Raising a lower bound with batches of operators: 8 electrons in 6 orbitals of the molecule O=C1COO1

The molecule C₂H₂O₃ (SMILES O=C1COO1, with its heavy atoms numbered from the left). Bond lengths in Å: C3–O4 1.44; O4–O5 1.42. We keep 8 electrons in 6 localized RHF/6-31G orbitals, and freeze the other 30. Filled in the mean field: 1 = σ(C3–O4), 2 = sp(O5), 3 = σ(O4–O5), 4 = p(O5). Empty: 5 = σ*(O4–O5), 6 = σ*(C3–O4).

Let a_p and b_p remove an up and a down electron from orbital p, and E_pq = a_p†a_q + b_p†b_q. Then H = Σ h_pq E_pq + ½ Σ (pq|rs) (E_pq E_rs − δ_qr E_ps) is defined by these rounded integrals, with h_pq = h_qp and (pq|rs) = (qp|rs) = (rs|pq). Any others are set to zero. That can drop small repulsion integrals, apart from their mean field, which we add to h. With that and the rounding, this H is only a model of the active space. Energies are in millihartree.
h11 = −4001, h22 = −4785, h33 = −4754, h44 = −4409, h55 = −4052, h66 = −2666, h12 = 29, h13 = −316, h15 = −159, h16 = 454, h23 = −245, h25 = 139, h26 = 38, h35 = 419, h36 = −56, h56 = 85
(11|11) = 802, (11|22) = 284, (11|33) = 504, (11|44) = 314, (11|55) = 526, (11|66) = 666, (22|22) = 911, (22|33) = 552, (22|44) = 718, (22|55) = 563, (22|66) = 258, (33|33) = 716, (33|44) = 559, (33|55) = 690, (33|66) = 425, (44|44) = 747, (44|55) = 554, (44|66) = 282, (55|55) = 710, (55|66) = 444, (66|66) = 639
(13|13) = 27, (15|15) = 28, (16|16) = 177, (23|23) = 42, (24|24) = 105, (25|25) = 56, (34|34) = 29, (35|35) = 226, (36|36) = 15, (45|45) = 24, (56|56) = 18
(11|12) = −9, (11|13) = 20, (11|15) = 14, (11|16) = −105, (11|25) = −39, (11|35) = 152, (11|36) = −18, (22|12) = 9, (22|13) = 14, (22|15) = 20, (22|16) = −35, (22|25) = 19, (22|26) = −18, (22|35) = −199, (22|36) = 19, (22|56) = −14, (33|13) = 44, (33|15) = 32, (33|16) = −115, (33|23) = 41, (33|25) = −57, (33|35) = −11, (33|36) = 11, (44|13) = 22, (44|15) = 21, (44|16) = −31, (44|23) = 20, (44|26) = −10, (44|35) = −178, (44|36) = 13, (44|56) = −15, (55|13) = 32, (55|15) = 23, (55|16) = −136, (55|23) = 24, (55|25) = −46, (55|35) = 9, (55|36) = 15, (66|16) = −16, (66|25) = −30, (66|35) = 117, (66|36) = −19, (66|56) = 10
(13|15) = 26, (13|16) = −17, (13|36) = −13, (13|56) = −17, (15|36) = −15, (15|56) = −20, (16|25) = 16, (16|35) = −74, (16|36) = −16, (23|25) = −46, (23|35) = −18, (24|34) = 23, (24|45) = −16, (25|35) = −13, (34|45) = −25, (35|56) = 15, (36|56) = 13

E₀ is the lowest energy of this finite-basis H for 8 electrons with total spin 0. ⟨H⟩ is linear in the moments γ_pq = ⟨E_pq⟩ and Γ(pq|rs) = ⟨E_pq E_rs⟩ − δ_qr γ_ps, the spin-free one- and two-electron reduced density matrices (RDMs). As H is real, we can take the state to be real, with γ_pq = γ_qp and Γ(pq|rs) = Γ(rs|pq) = Γ(qp|sr). Minimizing ⟨H⟩ over all values of the moments that meet a chosen set of necessary conditions is a semidefinite program, and gives a lower bound (the variational 2-RDM method, or bootstrap).

Our operators are the excitations E_pq, the triplet excitations M_pq = √6 b_p†a_q, the singlet pairs S_pq = b_q a_p + b_p a_q, the triplet pairs T_pq = √6 a_q a_p, the hole pairs S† and T†, and c_p = √2 a_p and c†. The square roots only clear fractions. Averaging a state over all directions of its spin leaves γ and Γ unchanged, so we always do so, for trial states too. Then γ and Γ determine the averages of our operators' products.

The N-representability conditions that we impose are:
- Sum rules, two for the number of electrons and one for the total spin: Σ γ_pp = 8, Σ_r Γ(pq|rr) = 7γ_pq and Σ_r Γ(pr|rq) = −2γ_pq.
- Box bounds: 0 ≤ γ_pp ≤ 2, 0 ≤ Γ(pp|qq) ≤ 4, and any other γ is within ±1 and Γ within ±2.
- ⟨A†A⟩ ≥ 0 for each single operator A above.
- The square O†O has ⟨O†O⟩ ≥ 0 for every real combination O of the operators in a chosen basis, so that their moment matrix ⟨A†B⟩ is positive semidefinite. It has a block for each type of operator, and the constant 1 counts as type E. Complete blocks give the P (S, T), Q (S†, T†) and G (E, M) conditions.

This H is small enough to diagonalize, so we do that first. To make a trial state, we take the main kets of the exact lowest state, and optimize and round their amplitudes. This trial state, which we don't normalize, gives an upper bound. In its kets, pq creates the singlet pair a_p†b_q† + a_q†b_p†, and pp creates a_p†b_p†.
ψ = 200|11 22 33 44⟩ − 30|11 22 44 55⟩ − 18|22 33 44 66⟩ − 6|11 33 44 55⟩ − 5|11 23 44 55⟩ + 4|16 22 35 44⟩ − 3|11 22 33 55⟩ − 3|13 22 44 55⟩ − 3|13 22 44 56⟩ − 3|13 22 44 66⟩ − 3|22 33 44 55⟩ + 3|22 44 55 66⟩ − 2|16 25 33 44⟩
Its energy is U ≈ −21464.836, and its correlation energy, counted from its first ket, is 61. The orbitals hold 1.98, 2.00, 1.95, 2.00, 0.05 and 0.02 electrons. By the gap we mean U minus the lower bound, and by a gain or loss a rise or fall of the lower bound. We also solve with complete blocks beforehand, and use that bound and E₀ to judge our progress and decide when to stop.

We start from 61 operators, and add 10 by a quick search that, after each solve, takes the candidate with the highest estimated gain per operator. That gives this basis:
Complete blocks: c, c†
Block E: 1, E11, E15, E16, E22, E24, E25, E26, E31, E33, E35, E42, E44, E45, E53, E55, E56, E61, E66
Block M: M11, M16, M22, M23, M24, M31, M33, M35, M42, M43, M44, M53, M55, M61, M66
Block S: S11, S16, S22, S24, S33, S35, S44, S55, S66
Block S†: S11†, S12†, S16†, S22†, S24†, S33†, S35†, S44†, S55†, S66†
Block T: T16, T24, T35
Block T†: T16†, T24†, T35†
The bound is then −21820.

For a large molecule, one solve for each operator is too slow, so here we add batches of up to 6. A candidate is an operator or small group that would give its block a negative eigenvalue at the minimizer, and its square is that of the lowest eigenvector. In each round we shortlist up to 80 candidates, by cheap estimates that use ψ. Choices are made before rounding, and ties or very near ties are broken arbitrarily. Gains, losses and computed bounds follow from the rounded gaps, so a very small gain or loss shows as zero. Moments, matrix entries, weights and other diagnostics are each rounded from unrounded values, so they can disagree in the last digits, or show as zero when small. Numbers are computed in floating point unless they are called proved. Proved bounds are rounded outwards, and the windows between them come from the printed numbers, as do percentages. By the minimizer we mean the optimal moments, taken near their analytic centre if they aren't unique.

If a square averages to −v at the minimizer, forcing it up to zero should raise the bound by about kv²/2, where k is its stiffness. A new operator often gains more than that, since it allows other squares too. One extra solve gives the stiffness of every square: 1/k = gᵀ(∇²Φ)⁻¹g, where g is the gradient of that average with respect to the independent moments, and Φ = −μ Σ log det is the interior-point solver's barrier, summed over the blocks and scalar inequalities, at the central path's point with μ = gap/200.

Candidates can overlap, if they push the minimizer the same way. With C_ij = g_iᵀ(∇²Φ)⁻¹g_j, the overlap of two is C_ij/√(C_ii C_jj), and a batch's joint estimate is the maximum of w·v − wᵀCw/2 over weights w ≥ 0. We fill batches in several ways: by violation per operator, by estimate per operator, by whatever adds most to the joint estimate per operator, and by estimate within each of the two most promising blocks, if that gives a full batch that is new. To offset the factors √6, we divide the violations in blocks M, T and T† by 3 before comparing them. We then solve again for each batch and keep the best. The gains of single candidates and pairs are shown only for comparison, and the pairs are mostly those with the lowest and highest overlaps.

The dual solution is a certificate: it writes ⟨H⟩ as the bound plus nonnegative terms, such as weighted squares. A term's slack is its value in ψ, so the slacks add up to the gap and show where the bound, or ψ, falls short. In a tight certificate, an operator's square can therefore have a large weight only if the operator nearly annihilates ψ. A certificate's split into squares isn't unique, so squares that we quote in different places can come from different splits.

Round 1. The gap is 355.
Terms with most slack, taking at most one from each block: 60(2 − Γ(36|66)) has 120; 32(2 − Γ(16|36)) has 63.
The candidates in any of the batches:
add | lowest eigenvector of the enlarged matrix | eigenvalue −v | eigenvector's square in ψ | k | kv²/2 | gain
E36 | 0.7 E36 − 0.3 E66 − 0.3 E33 + 0.3 E55 + … | −4.7 | 0.12 | 8.3 | 92 | 263
E63 | 0.7 E63 − 0.3 E16 − 0.3 E33 − 0.3 E66 + … | −4.0 | 0.84 | 8.7 | 70 | 252
M25 | 0.7 M25 − 0.5 M11 + 0.5 M33 + 0.04 M55 + … | −5.3 | 0.04 | 5.9 | 83 | 51
M26 | 0.7 M26 − 0.7 M23 − 0.08 M53 + 0.03 M22 + … | −5.2 | 0.05 | 1.8 | 24 | 17
M36 | 0.7 M36 + 0.4 M33 + 0.3 M66 − 0.3 M44 + … | −13 | 0.3 | 0.57 | 48 | 211
M63 | 0.6 M63 + 0.4 M66 + 0.4 M33 + 0.3 M16 + … | −11 | 2.3 | 0.70 | 42 | 191
M65 | 0.7 M35 − 0.7 M65 − 0.1 M53 − 0.1 M66 + … | −3.6 | 0.07 | 5.9 | 38 | 19
S13 | 0.8 S66 − 0.6 S13 + 0.1 S16 + 0.04 S11 + … | −3.3 | 0.71 | 130 | 708 | 78
S15 | 0.7 S66 + 0.6 S15 + 0.4 S16 + 0.08 S11 + … | −0.23 | 0.019 | 19 | 1 | 3
S23 | 0.8 S35 − 0.5 S23 − 0.1 S55 + … | −1.0 | 0.58 | 67 | 34 | 33
S25 | 0.8 S55 − 0.5 S25 + 0.2 S33 − 0.1 S16 + … | −0.10 | 0.081 | 10 | <1 | 0
S36 | 0.7 S36 − 0.6 S66 − 0.4 S33 − 0.08 S55 + … | −5.1 | 0.46 | 3.4 | 44 | 134
S56 | 0.7 S56 + 0.7 S35 + … | −2.0 | 0.01 | 18 | 36 | 16
S13† | 0.8 S13† − 0.5 S66† − 0.3 S16† − 0.04 S11† + … | −2.7 | 1.0 | 100 | 365 | 93
S15† | 0.7 S12† + 0.7 S15† + 0.05 S66† − 0.04 S33† + … | −1.9 | 0.02 | 31 | 56 | 43
S23† | 0.7 S23† − 0.7 S35† + 0.1 S33† + 0.07 S55† + … | −1.8 | 0.02 | 48 | 78 | 59
S25† | 0.7 S25† − 0.5 S33† + 0.4 S35† − 0.2 S55† + … | −0.36 | 0.094 | 15 | 1 | 15
S36† | 0.7 S36† − 0.6 S33† − 0.4 S66† − 0.08 S55† + … | −5.3 | 0.51 | 1.6 | 22 | 127
S56† | 0.8 S35† + 0.6 S56† + 0.1 S12† − 0.06 S55† + … | −1.3 | 0.60 | 12 | 10 | 13
T13† | 0.7 T13† − 0.7 T16† + … | −1.7 | <0.01 | 13 | 19 | 21
Some pairs of them:
one | other | overlap | gain from both
E36 | E63 | 0.99 | 269
M36 | M63 | 1.00 | 217
M36 | S56† | 0.32 | 211
S36 | T13† | −0.49 | 165
The batches:
filled by | candidates | sum of estimates | joint estimate | gain
most violated | S36†; S36; E36; M36; E63; M63 | 318 | 90 | 282
highest estimates | S13; S13†; E36; M25; S23†; E63 | 1396 | 866 | 333
best joint estimate | S13; S23†; E36; T13†; M65; M26 | 959 | 922 | 334
block S only | S13; S36; S56; S23; S15; S25 | 823 | 791 | 269
block S† only | S13†; S23†; S15†; S36†; S56†; S25† | 532 | 553 | 286
We keep E36, M26, M65, S13, S23† and T13†. Since E36 takes an electron from the nearly empty σ*(C3–O4), it nearly annihilates ψ, and its square averages to only 0.0009 there. The new certificate has E36 in the square of E36 − 0.53 E11 + 0.08 E22 + 0.93 + …, with weight 79, and its cross terms with E36 supply 12 of the coefficient 38 of Γ(22|36) in ⟨H⟩.

Round 2. The gap is 21.47.
Slack in each block or other part of the certificate, leaving out any that rounds to zero: E 12.6, M 3.7, S 0.9, S† 3.6, T† 0.2, c† 0.5.
Terms with most slack: the square of E11 + 0.72 E35 − 0.67 E16 − 2.84 + … with weight 185 has 5; the square of S23† − 0.93 S22† − 0.64 S11† − 0.34 S44† + … with weight 66 has 2.8.
The off-diagonal moments that lower the minimizer's energy most, relative to ψ, are γ13 = 0.038 (0.007 in ψ; coefficient −632 in ⟨H⟩, counting every term with this moment), γ23 = 0.036 (0.010 in ψ; coefficient −490 in ⟨H⟩) and Γ(35|35) = −0.34 (−0.29 in ψ; coefficient 226 in ⟨H⟩).
The candidates in any of the batches:
add | eigenvector | −v | in ψ | k | kv²/2 | gain
E43, E46 | 0.7 E43 − 0.7 E46 + … | −0.13 | <0.001 | 36 | 0.30 | 1.07
E51 | 0.8 E15 − 0.4 E36 + 0.4 E25 + 0.06 E51 + … | −0.0078 | 0.011 | 2400 | 0.07 | 0.66
E52 | 0.7 E16 − 0.4 E35 + 0.4 E25 + 0.1 E52 + … | −0.031 | 0.023 | 560 | 0.27 | 4.85
E62 | 0.7 E35 − 0.6 E16 + 0.4 E36 − 0.04 E62 + … | −0.0026 | 0.010 | 690 | <0.01 | 0.18
E63 | 0.6 E16 − 0.4 E25 − 0.4 E36 − 0.08 E63 + … | −0.011 | 0.013 | 2500 | 0.15 | 1.65
E65 | 0.7 E35 + 0.6 E65 − 0.1 E22 + 0.1 E53 + … | −0.10 | 0.021 | 130 | 0.65 | 3.23
M36 | 0.7 M36 + 0.5 M44 − 0.4 M55 − 0.2 M33 + … | −0.38 | 0.010 | 5.0 | 0.36 | 3.74
S23 | 0.8 S55 + 0.4 S35 + 0.3 S66 − 0.1 S23 + … | −0.022 | 0.026 | 760 | 0.18 | 0.74
S56 | 0.7 S56 + 0.6 S35 + 0.4 S55 − 0.2 S66 + … | −0.12 | 0.008 | 13 | 0.09 | 1.88
S13† | 0.7 S13† + 0.5 S44† − 0.3 S22† + 0.3 S11† + … | −0.093 | 0.0076 | 0.23 | <0.01 | 2.15
T36 | 0.8 T16 − 0.6 T36 + 0.1 T35 | −0.031 | 0.012 | 780 | 0.37 | 1.10
T56 | 0.7 T56 + 0.7 T35 − 0.04 T16 | −0.14 | 0.009 | 71 | 0.70 | 1.01
T12† | 0.8 T12† + 0.5 T13† + 0.4 T16† + 0.2 T35† | −0.013 | 0.0013 | 130 | 0.01 | 0.05
T15† | 0.8 T35† + 0.6 T15† + 0.2 T16† − 0.07 T13† | −0.073 | 0.012 | 910 | 2.4 | 3.34
T34†, T46† | 0.7 T46† − 0.7 T34† + … | −0.13 | 0.001 | 61 | 0.52 | 0.99
T36† | 0.9 T16† + 0.4 T35† + 0.2 T36† − 0.04 T13† | −0.0077 | 0.0042 | 5000 | 0.15 | 0.73
T56† | 0.8 T16† − 0.5 T35† + 0.3 T13† − 0.013 T56† | −0.00085 | 0.0044 | 5400 | <0.01 | 0.02
Some pairs of them:
one | other | overlap | gain from both
E51 | E62 | −0.58 | 0.85
E52 | S23 | 0.06 | 4.90
E65 | T56 | 0.94 | 3.23
T56 | T34†, T46† | 0.74 | 1.08
The batches:
filled by | candidates | sum of estimates | joint estimate | gain
most violated | M36; S56; E65; S13†; E43, E46 | 1.40 | 0.73 | 5.69
highest estimates | T15†; E65; T56; T36; M36; E52 | 4.75 | 4.0 | 11.22
best joint estimate | T15†; E65; S23; E52; E51; E62 | 3.57 | 4.5 | 11.09
block T† only | T15†; T34†, T46†; T36†; T12†; T56† | 3.08 | 3.3 | 4.89
block E only | E65; E52; E43, E46; E63; E51 | 1.44 | 1.1 | 9.41
We keep E52, E65, M36, T36, T56 and T15†.

Round 3. The gap is 10.25.
Terms with most slack: the square of E11 + 0.73 E35 + 0.67 E66 − 2.4 + … with weight 152 has 1.5; the square of M11 − 0.74 M33 + 0.56 M66 − 0.53 M23 + … with weight 38 has 1.1.
The candidates in any of the batches:
add | eigenvector | −v | in ψ | k | kv²/2 | gain
E13 | 0.6 E13 + 0.5 E25 − 0.3 E65 − 0.3 E66 + … | −0.021 | 0.0073 | 110 | 0.02 | 1.71
E14, E43 | 0.7 E43 + 0.7 E14 − 0.1 E24 + … | −0.082 | 0.0091 | 0.62 | <0.01 | 0.05
E34 | 0.7 E45 − 0.6 E24 − 0.2 E34 + 0.04 E42 | −0.0017 | 0.0011 | 10000 | 0.01 | 0.05
E43 | 0.7 E43 − 0.5 E42 + 0.5 E45 + 0.1 E24 | −0.0013 | 0.00026 | 6500 | 0.01 | 0.04
E51 | 0.7 E15 + 0.4 E25 − 0.3 E66 + 0.06 E51 + … | −0.0077 | 0.011 | 130 | <0.01 | 0.70
E54 | 0.9 E45 − 0.3 E24 − 0.1 E42 + 0.03 E54 | −0.0019 | 0.0011 | 16000 | 0.03 | 0.10
E63 | 0.9 E16 + 0.2 E15 − 0.2 E36 − 0.05 E63 + … | −0.0045 | 0.0040 | 72000 | 0.73 | 1.26
M12 | 0.7 M23 − 0.7 M12 − 0.09 M11 + 0.09 M35 + … | −0.23 | 0.031 | 0.12 | <0.01 | 0.19
M14 | 0.8 M43 − 0.7 M14 + 0.04 M24 + … | −0.24 | 0.027 | 0.10 | <0.01 | 0.00
M63 | 0.9 M16 − 0.3 M35 + 0.3 M36 + 0.04 M63 + … | −0.0053 | 0.0060 | 7600 | 0.11 | 0.19
S12 | 0.8 S66 + 0.6 S55 + 0.1 S11 + 0.08 S12 + … | −0.013 | 0.022 | 800 | 0.07 | 0.09
S13† | 0.7 S13† + 0.5 S44† + 0.5 S22† + 0.08 S33† + … | −0.25 | 0.005 | 0.31 | 0.01 | 0.47
S15† | 0.6 S15† + 0.5 S23† + 0.4 S12† − 0.4 S33† + … | −0.022 | 0.0081 | 0.058 | <0.01 | 0.08
T13 | 0.9 T16 − 0.4 T36 − 0.2 T56 − 0.008 T13 + … | −0.00029 | 0.0054 | 7500 | <0.01 | 0.01
T15 | 0.7 T16 − 0.5 T36 − 0.4 T35 + 0.3 T15 + … | −0.010 | 0.010 | 1200 | 0.06 | 0.21
T12† | 0.7 T35† − 0.5 T12† + 0.3 T15† + 0.3 T13† + … | −0.012 | 0.0044 | 290 | 0.02 | 0.08
T26† | 0.7 T26† − 0.7 T16† + 0.04 T35† − 0.04 T13† + … | −0.027 | 0.0041 | 1.9 | <0.01 | 0.24
T34† | 0.8 T24† + 0.6 T34† | −0.0015 | 0 | 1300 | <0.01 | 0.02
T36† | 0.8 T16† − 0.4 T35† − 0.4 T15† + 0.3 T36† + … | −0.010 | 0.0049 | 7300 | 0.37 | 1.04
T46† | 0.8 T24† + 0.6 T46† | −0.0028 | 0.00050 | 1300 | 0.01 | 0.02
T56† | 0.9 T16† − 0.4 T13† + 0.2 T15† − 0.03 T56† + … | −0.0052 | 0.0079 | 4800 | 0.06 | 0.15
Some pairs of them:
one | other | overlap | gain from both
E13 | S12 | −0.01 | 1.81
E14, E43 | M14 | 0.72 | 0.05
E34 | E43 | −0.46 | 0.16
M14 | S13† | 0.75 | 0.47
The batches:
filled by | candidates | sum of estimates | joint estimate | gain
most violated | S13†; M14; M12; E14, E43; S15† | 0.01 | 0.01 | 0.96
highest estimates | E63; T36†; M63; S12; T56†; T15 | 1.40 | 1.3 | 2.55
best joint estimate | E63; T36†; T13; S12; T56†; M63 | 1.34 | 1.4 | 2.47
block E only | E63; E54; E13; E34; E43; E51 | 0.80 | 0.77 | 3.32
block T† only | T36†; T56†; T12†; T46†; T34†; T26† | 0.46 | 0.45 | 1.44
We keep E13, E34, E43, E51, E54 and E63. To see why E45 and E54 go together, note that E45|11 22 33 55⟩ = E54|11 22 33 44⟩. These kets have amplitudes −3 and 200 in ψ, so they cancel in E45 + 0.015 E54. Its square averages to 0.0000046 in ψ, against 0.00043 for E45 alone. The new certificate has E54 in the square of E45 + 0.75 E43 − 0.27 E24 + 0.023 E54 + …, with weight 59.

Round 4. The gap is 6.93.
Terms with most slack: the square of E11 + 0.94 E35 + 0.82 E66 − 2.69 + … with weight 268 has 1.3; the square of M23 + 0.77 M33 − 0.71 M11 − 0.59 M66 + … with weight 40 has 0.6; the square of S22† − 0.73 S23† + 0.34 S11† + 0.33 S44† + … with weight 85 has 0.5.
The candidates in any of the batches:
add | eigenvector | −v | in ψ | k | kv²/2 | gain
E14 | 0.7 E43 + 0.7 E14 − 0.08 E24 + … | −0.13 | 0.010 | 0.23 | <0.01 | 0.01
E41 | 0.8 E41 + 0.6 E34 + 0.09 E24 − 0.04 E43 + … | −0.11 | 0.018 | 0.25 | <0.01 | 0.01
E62 | 0.9 E16 + 0.3 E35 − 0.2 E25 + 0.04 E62 + … | −0.0033 | 0.0052 | 6700 | 0.04 | 0.09
M12 | 0.7 M23 − 0.7 M12 − 0.04 M11 + 0.03 M22 + … | −0.57 | 0.032 | 0.034 | 0.01 | 0.27
M14 | 0.7 M43 − 0.7 M14 + 0.03 M24 + … | −0.38 | 0.029 | 0.027 | <0.01 | 0.01
M15 | 0.6 M35 + 0.6 M15 − 0.3 M16 − 0.2 M11 + … | −0.057 | 0.0077 | 0.43 | <0.01 | 0.64
M52 | 0.8 M35 − 0.3 M36 + 0.2 M55 + 0.04 M52 + … | −0.0089 | 0.0086 | 31 | <0.01 | 0.25
M62 | 0.9 M16 + 0.2 M35 − 0.1 M66 − 0.04 M62 + … | −0.0085 | 0.013 | 77 | <0.01 | 0.08
M63 | M16 + 0.1 M55 − 0.1 M66 + 0.03 M63 + … | −0.0035 | 0.0026 | 32000 | 0.20 | 0.31
S12 | 0.9 S66 + 0.3 S55 + 0.1 S35 + 0.08 S12 + … | −0.013 | 0.014 | 650 | 0.05 | 0.08
S23 | 0.8 S55 − 0.4 S16 + 0.2 S66 − 0.07 S23 + … | −0.0058 | 0.0072 | 3100 | 0.05 | 0.07
S56 | 0.6 S16 − 0.6 S56 + 0.4 S66 − 0.3 S35 + … | −0.0090 | 0.0037 | 520 | 0.02 | 0.09
S13† | 0.7 S13† + 0.6 S22† + 0.4 S44† + 0.04 S55† + … | −0.48 | 0.004 | 0.086 | 0.01 | 0.51
S15† | 0.7 S15† + 0.4 S11† + 0.4 S12† + 0.3 S16† + … | −0.029 | 0.011 | 10 | <0.01 | 0.37
T13 | 0.9 T16 − 0.3 T56 − 0.3 T36 − 0.01 T13 + … | −0.00039 | 0.0029 | 4600 | <0.01 | 0.01
T12† | 0.7 T35† − 0.5 T12† + 0.4 T15† + 0.3 T13† + … | −0.0089 | 0.0051 | 510 | 0.02 | 0.06
T34† | 0.8 T24† + 0.5 T34† | −0.00038 | 0 | 2900 | <0.01 | 0.01
T36† | 0.7 T16† − 0.5 T35† − 0.3 T15† + 0.2 T36† + … | −0.0057 | 0.0032 | 11000 | 0.18 | 0.45
T45† | 0.8 T24† − 0.6 T45† | −0.00024 | 0 | 6100 | <0.01 | 0.01
T46† | 0.7 T46† + 0.7 T24† | −0.0033 | 0.00065 | 1600 | 0.01 | 0.03
T56† | 0.6 T35† − 0.5 T13† + 0.5 T16† − 0.017 T56† + … | −0.0010 | 0.0077 | 11000 | 0.01 | 0.02
Some pairs of them:
one | other | overlap | gain from both
E14 | E41 | 0.98 | 0.06
E41 | M14 | 0.98 | 0.01
E62 | S15† | 0.01 | 0.43
M52 | S15† | −0.35 | 0.58
The batches:
filled by | candidates | sum of estimates | joint estimate | gain
most violated | S13†; M12; E14; M14; E41; S15† | 0.02 | 0.01 | 1.35
highest estimates | M63; T36†; S23; S12; E62; S56 | 0.54 | 0.57 | 1.09
best joint estimate | M63; T36†; S23; S12; T13; T12† | 0.50 | 0.61 | 1.10
block M only | M63; M12; M62; M14; M52; M15 | 0.21 | 0.23 | 1.55
block T† only | T36†; T12†; T46†; T56†; T34†; T45† | 0.22 | 0.22 | 0.59
We keep M12, M14, M15, M52, M62 and M63.

Round 5. The gap is 5.38.
Slack by part: E 2.7, M 1.5, S 0.3, S† 0.5, T† 0.4.
The candidates in any of the batches:
add | eigenvector | −v | in ψ | k | kv²/2 | gain
E23 | 0.7 E23 + 0.7 E56 − 0.07 E31 − 0.06 E13 + … | −0.24 | 0.009 | 0.10 | <0.01 | 0.42
E32 | 0.7 E65 + 0.7 E32 − 0.1 E13 − 0.05 E55 + … | −0.19 | 0.047 | 0.10 | <0.01 | 0.33
E41 | 0.7 E41 − 0.6 E43 − 0.2 E42 + 0.1 E34 + … | −0.0046 | 0.00037 | 910 | 0.01 | 0.03
M25 | 0.7 M25 − 0.7 M36 + 0.04 M55 − 0.03 M11 + … | −0.49 | 0.005 | 0.024 | <0.01 | 0.50
S12 | 0.6 S16 − 0.6 S55 − 0.4 S35 − 0.015 S12 + … | −0.00038 | 0.0078 | 23000 | <0.01 | 0.01
S23 | 0.8 S55 − 0.5 S16 + 0.3 S35 − 0.06 S23 + … | −0.0041 | 0.0047 | 9600 | 0.08 | 0.11
S25 | 0.6 S55 − 0.6 S16 + 0.4 S35 − 0.2 S25 + … | −0.0030 | 0.0081 | 14 | <0.01 | 0.01
S26 | 0.7 S35 + 0.7 S26 + … | −0.23 | 0.015 | 0.10 | <0.01 | 0.00
S36 | 0.9 S66 + 0.3 S55 + 0.3 S35 − 0.1 S36 + … | −0.00022 | 0.0022 | 1500 | <0.01 | 0.00
S56 | 0.8 S66 + 0.5 S56 + 0.3 S35 − 0.2 S16 + … | −0.0042 | 0.0020 | 1300 | 0.01 | 0.05
S13† | 0.7 S13† + 0.5 S22† + 0.3 S44† − 0.3 S23† + … | −0.014 | 0.0038 | 220 | 0.02 | 0.22
S26† | 0.7 S26† + 0.7 S35† − 0.04 S16† − 0.03 S11† + … | −0.24 | 0.004 | 0.10 | <0.01 | 0.15
T12† | 0.6 T13† − 0.6 T35† − 0.4 T12† + 0.3 T16† + … | −0.0025 | 0.0029 | 1000 | <0.01 | 0.01
T23† | 0.7 T23† + 0.5 T13† − 0.4 T35† − 0.3 T15† + … | −0.020 | 0.0033 | 42 | 0.01 | 0.05
T25† | 0.8 T25† − 0.6 T13† + 0.3 T35† − 0.2 T15† + … | −0.028 | 0.0033 | 2.4 | <0.01 | 0.39
T26† | 0.7 T26† + 0.7 T35† − 0.09 T16† + 0.07 T15† + … | −0.25 | 0.005 | 0.10 | <0.01 | 0.31
T36† | 0.7 T16† − 0.6 T35† − 0.3 T15† + 0.2 T36† + … | −0.0036 | 0.0025 | 14000 | 0.09 | 0.20
T46† | 0.7 T24† + 0.7 T46† | −0.0055 | 0.00065 | 1900 | 0.03 | 0.04
T56† | 0.7 T35† − 0.6 T13† + 0.3 T15† − 0.016 T56† + … | −0.0010 | 0.0037 | 19000 | 0.01 | 0.03
Some pairs of them:
one | other | overlap | gain from both
E32 | S26 | 1.00 | 0.33
S26 | S26† | 1.00 | 0.16
S56 | T36† | 0.04 | 0.25
S13† | T23† | −0.80 | 0.29
The batches:
filled by | candidates | sum of estimates | joint estimate | gain
most violated | S26†; E23; S26; E32; M25; T26† | 0.00 | <0.01 | 1.25
highest estimates | T36†; S23; T46†; S13†; S56; E41 | 0.24 | 0.25 | 0.65
best joint estimate | T36†; S23; T46†; S13†; T23†; T25† | 0.23 | 0.39 | 1.00
block T† only | T36†; T46†; T56†; T23†; T12†; T26† | 0.14 | 0.14 | 0.71
block S only | S23; S56; S26; S12; S25; S36 | 0.09 | 0.10 | 0.24
We keep E23, E32, M25, S26, S26† and T26†. Since E32 puts an electron into the nearly full σ(O4–O5), it nearly annihilates ψ, and its square averages to only 0.051 there. The new certificate has E32 in the square of E11 + 0.94 E35 − 0.26 E32 − 3.03 + …, with weight 98.

Round 6. The gap is 4.13.
Terms with most slack: the square of E11 + 0.97 E35 + 0.86 E66 − 2.66 + … with weight 267 has 0.8; the square of M11 + 0.65 M66 − 0.45 M23 − 0.35 M33 + … with weight 40 has 0.5; the square of S11† + 0.89 S22† + 0.69 S33† − 0.69 S16† + … with weight 23 has 0.21.
The candidates in any of the batches:
add | eigenvector | −v | in ψ | k | kv²/2 | gain
E21 | 0.8 E21 − 0.4 E44 + 0.2 E33 + 0.2 E31 + … | −0.010 | 0.0021 | 4.9 | <0.01 | 0.17
E41 | 0.7 E41 − 0.5 E43 + 0.4 E42 + 0.1 E34 + … | −0.0045 | 0.00045 | 510 | 0.01 | 0.03
E62 | 0.8 E35 − 0.3 E16 + 0.3 E15 − 0.017 E62 + … | −0.00052 | 0.0015 | 110000 | 0.01 | 0.07
M13 | 0.7 M11 − 0.4 M13 + 0.4 M23 − 0.3 M55 + … | −0.0074 | 0.0094 | 790 | 0.02 | 0.15
M32 | 0.6 M23 + 0.6 M22 + 0.3 M32 − 0.3 M66 + … | −0.0049 | 0.0021 | 3700 | 0.04 | 0.13
S12 | 0.8 S66 + 0.5 S55 + 0.3 S35 + 0.014 S12 + … | −0.00039 | 0.0033 | 41000 | <0.01 | 0.00
S15 | 0.6 S66 + 0.6 S55 − 0.4 S16 + 0.011 S15 + … | −0.0000049 | 0.0047 | 24000 | <0.01 | 0.00
S23 | 0.8 S55 + 0.5 S66 − 0.2 S16 − 0.06 S23 + … | −0.0048 | 0.0026 | 7000 | 0.08 | 0.11
S25 | 0.7 S16 − 0.5 S35 − 0.5 S55 + 0.2 S25 + … | −0.0015 | 0.0069 | 150 | <0.01 | 0.00
S36 | 0.9 S66 − 0.2 S36 + 0.2 S55 + 0.2 S16 + … | −0.00076 | 0.0017 | 390 | <0.01 | 0.00
S56 | 0.6 S66 + 0.4 S56 − 0.4 S16 + 0.4 S55 + … | −0.0024 | 0.0039 | 53 | <0.01 | 0.03
S13† | 0.6 S13† + 0.6 S44† + 0.4 S11† + 0.3 S23† + … | −0.0074 | 0.0023 | 370 | 0.01 | 0.08
S25† | 0.8 S25† + 0.5 S16† − 0.2 S26† − 0.2 S11† + … | −0.0050 | 0.0027 | 0.025 | <0.01 | 0.18
S36† | 0.8 S26† − 0.3 S11† + 0.3 S36† + 0.3 S22† + … | −0.0038 | 0.0018 | 4700 | 0.03 | 0.08
T14† | 0.8 T24† − 0.6 T14† | −0.0084 | 0 | 290 | 0.01 | 0.01
T23† | 0.8 T23† + 0.4 T13† + 0.4 T26† − 0.3 T16† + … | −0.0068 | 0.0016 | 560 | 0.01 | 0.03
T25† | 0.7 T25† + 0.6 T16† + 0.2 T35† − 0.1 T26† + … | −0.0065 | 0.0016 | 1000 | 0.02 | 0.16
T34† | 0.7 T24† − 0.7 T34† | −0.00068 | 0 | 17000 | <0.01 | 0.01
T36† | 0.9 T26† + 0.3 T16† + 0.3 T36† − 0.2 T35† + … | −0.0076 | 0.0036 | 3100 | 0.09 | 0.16
T46† | 0.7 T24† + 0.7 T46† | −0.0037 | 0.00065 | 3100 | 0.02 | 0.03
T56† | 0.7 T26† + 0.5 T35† + 0.4 T15† − 0.017 T56† + … | −0.0013 | 0.0062 | 11000 | 0.01 | 0.03
Some pairs of them:
one | other | overlap | gain from both
E21 | S25† | 0.99 | 0.30
S23 | T34† | −0.20 | 0.14
S25 | S25† | 0.99 | 0.19
The batches:
filled by | candidates | sum of estimates | joint estimate | gain
most violated | E21; S13†; S25†; S23; E41; S36† | 0.13 | 0.12 | 0.57
highest estimates | T36†; S23; M32; S36†; M13; T46† | 0.28 | 0.22 | 0.60
best joint estimate | T36†; S23; M32; T46†; E62; T34† | 0.24 | 0.23 | 0.48
block T† only | T36†; T46†; T25†; T23†; T14†; T56† | 0.16 | 0.13 | 0.43
block S only | S23; S12; S25; S56; S36; S15 | 0.08 | 0.08 | 0.19
We keep M13, M32, S23, S36†, T36† and T46†.

With 36 operators added, the bound is −21468.37 and the gap is 3.53. We stop here, because little is left to gain in this way.

Gains from completing one block: E → 0.21; M → 0.21; S → 0.05; S† → 0.34; T → 0.00; T† → 0.19.
Completing every block, which gives all of P, Q and G, would leave a gap of 2.921. Adding the T1 and T2 conditions as well, ⟨O†O + OO†⟩ ≥ 0 for every cubic O, would leave 1.071.

The sum-of-squares certificate for the conditions that we chose, rounded to rational numbers and verified in exact arithmetic, proves E₀ ≥ −21468.37. These are some of its main squares:
weight | operator | slack
483 | E16 − 0.17 E35 − 0.17 E55 + 0.3 + … | 0.54
397 | E11 + 0.94 E66 + 0.69 E35 − 2.17 + … | 0.56
194 | E35 + 0.27 E13 + 0.24 E33 − 0.38 + … | 0.39
99 | M16 − 0.16 M35 − 0.11 M26 − 0.09 M61 + … | 0.12
61 | M35 − 0.39 M55 − 0.29 M33 + 0.26 M23 + … | 0.16
48 | S11† + 0.47 S33† − 0.32 S16† + 0.26 S35† + … | 0.11
The sum E11 + E66 counts the electrons in σ(C3–O4) and σ*(C3–O4) together, and that number fluctuates much less than its parts: its variance is 0.0017 in ψ, against 0.037 for E11 alone.

With the trial state, we have proved −21468.37 ≤ E₀ ≤ −21464.83, a window of 3.54, or 5.8% of ψ's correlation energy. Our earlier diagonalization gave E₀ ≈ −21465.90, so the lower bound is off by 2.47 and the upper by 1.07.